How much charge puts PO²²⁺'s 2pπ level at −50?

An electron in ℝ³ has H = −½Δ − λ(15/r_A + 8/r_B) in atomic units, with A and B fixed 0.2 apart. 2pπ is the lowest level with axial angular momentum 1. We enclose the coupling λ at which its energy is −50.

Bounds are rounded outwards (lower ones down, upper ones up), and the denominator ⟨P·WP⟩ is rounded down. Gaps come from the printed bounds.

Put ξ = (r_A+r_B)/0.2, η = (r_B−r_A)/0.2 and ψ = (x+iy)e^(−ξ)P(ξ,η), with AB along z. Times 2r_Ar_B, the equation becomes LP = λWP, with W = 4.6ξ + 1.4η ≥ 3.2 and
LP = −(ξ²−1)(P_ξξ − 2P_ξ) − 4ξ(P_ξ − P) − (1−η²)(P_ηη − P) + 4ηP_η.
L is symmetric for the weight [(ξ²−1)(1−η²)]e^(−2ξ), under which ξ and η are independent, with ⟨ξ⟩ = 13/6, ⟨ξ²⟩ = 16/3, ⟨ξ³⟩ = 15, ⟨ξ⁴⟩ = 289/6, ⟨η²⟩ = 1/5, ⟨η⁴⟩ = 3/35, ⟨η⁶⟩ = 1/21 and ⟨η⁸⟩ = 1/33.

λ is the lowest eigenvalue of this problem, and Temple's bound needs a floor ρ under the second. The values of 1/λ are the eigenvalues of the attraction relative to −½Δ + 50. For one charge Z they are (1/10)Z times 1/2 (once), 1/3, 1/4, …, from hydrogen's levels at m = 1. By Weyl's inequality, the sum's second is at most A's second plus B's first. So 1/λ₂ ≤ (3/2)(1/3) + (4/5)(1/2), and ρ = 10/9 will do. Adding the two top ones already gives λ ≥ 20/23.

L acts as
L(1) = 1 + 4ξ − η²,
L(η) = 5η + 4ξη − η³,
L(η²) = −2 + 11η² + 4ξη² − η⁴,
L(ξ) = −2 − 3ξ + 6ξ² − ξη²,
so P = 19 + ξ + 7η + 3η² has LP = 11 + 73ξ + 35η + 6ξ² + 28ξη + 14η² + 11ξη² − 7η³ − 3η⁴ and WP = 87.4ξ + 26.6η + 4.6ξ² + 33.6ξη + 9.8η² + 13.8ξη² + 4.2η³.
Then ⟨P·LP⟩/⟨P·WP⟩ ≈ 4741.190/5049.288, the mean, is between 0.93898 and 0.93899, so λ ≤ 0.93899. The residual f = LP − 0.94WP is
11 − 9.156ξ + 9.996η + 1.676ξ² − 3.584ξη + 4.788η² − 1.972ξη² − 10.948η³ − 3η⁴.
Averaged over η, f² is about 144.21 − 231.59ξ + 133.18ξ² − 32.013ξ³ + 2.8090ξ⁴, and its exact coefficients give ⟨f²⟩ ≤ 7.81. The variance is at most ⟨f²/W⟩/⟨P·WP⟩, and W ≥ 3.2 puts that under 7.81/(3.2×5049.288) ≤ 0.000484. Temple's bound, mean − variance/(ρ − mean), is λ ≥ 0.93898 − 0.000484/(10/9 − 0.93899) ≥ 0.9361.

Goerisch's device recovers what W ≥ 3.2 wastes: for any polynomial w, ⟨f²/W⟩ ≤ 2⟨fw⟩ − ⟨Ww²⟩ + ⟨(f−Ww)²⟩/3.2. From 2.45 at w = 0, the best w of degrees (0,1) in ξ and η gives 1.85 (λ ≥ 0.93685), (1,2) gives 1.55 (λ ≥ 0.93719), (1,4) gives 1.30 (λ ≥ 0.93748), (2,6) gives 0.803 (λ ≥ 0.93805) and (4,8) gives 0.666 (λ ≥ 0.93821).

At w = 0, dropping any term but the 19 from 19 + ξ + 7η + 3η² leaves [0.874, 0.949] without 7η, [0.921, 0.940] without 3η² and [0.927, 0.940] without ξ.

Lehmann's method maximizes Temple's bound over all P of given degrees in ξ and η, still with ρ = 10/9. The small w has the same degrees as P, and the large w, which the gap refers to, one more in ξ and two more in η. Each row raises whichever degree turns out to help more.
degrees | λ ≥ (small w) | λ ≥ (large w) | λ ≤ | gap/λ | time
(0,0) | 0.860 | 0.914 | 0.950 | 3.8% | 2 ms
(0,1) | 0.914 | 0.929 | 0.941 | 1.3% | 3 ms
(0,2) | 0.9292 | 0.9350 | 0.9399 | 0.52% | 5 ms
(1,2) | 0.93741 | 0.93820 | 0.93888 | 0.072% | 10 ms
(2,2) | 0.93817 | 0.93856 | 0.93884 | 0.030% | 30 ms
(2,3) | 0.938642 | 0.938728 | 0.938817 | 0.0095% | 40 ms
(3,3) | 0.938764 | 0.938789 | 0.938812 | 0.0024% | 70 ms
(4,3) | 0.9387883 | 0.9388014 | 0.9388112 | 0.0010% | 0.1 s
(4,4) | 0.9388032 | 0.9388066 | 0.9388109 | 0.00046% | 0.2 s

By scaling, charges 15 and 8 at the distance 0.2λ have the energy (−50)/λ². By the virial theorem, distance times energy falls as they part, so PO²²⁺ at 0.2 has 2pπ below (−50)/0.938811 ≤ −53.25.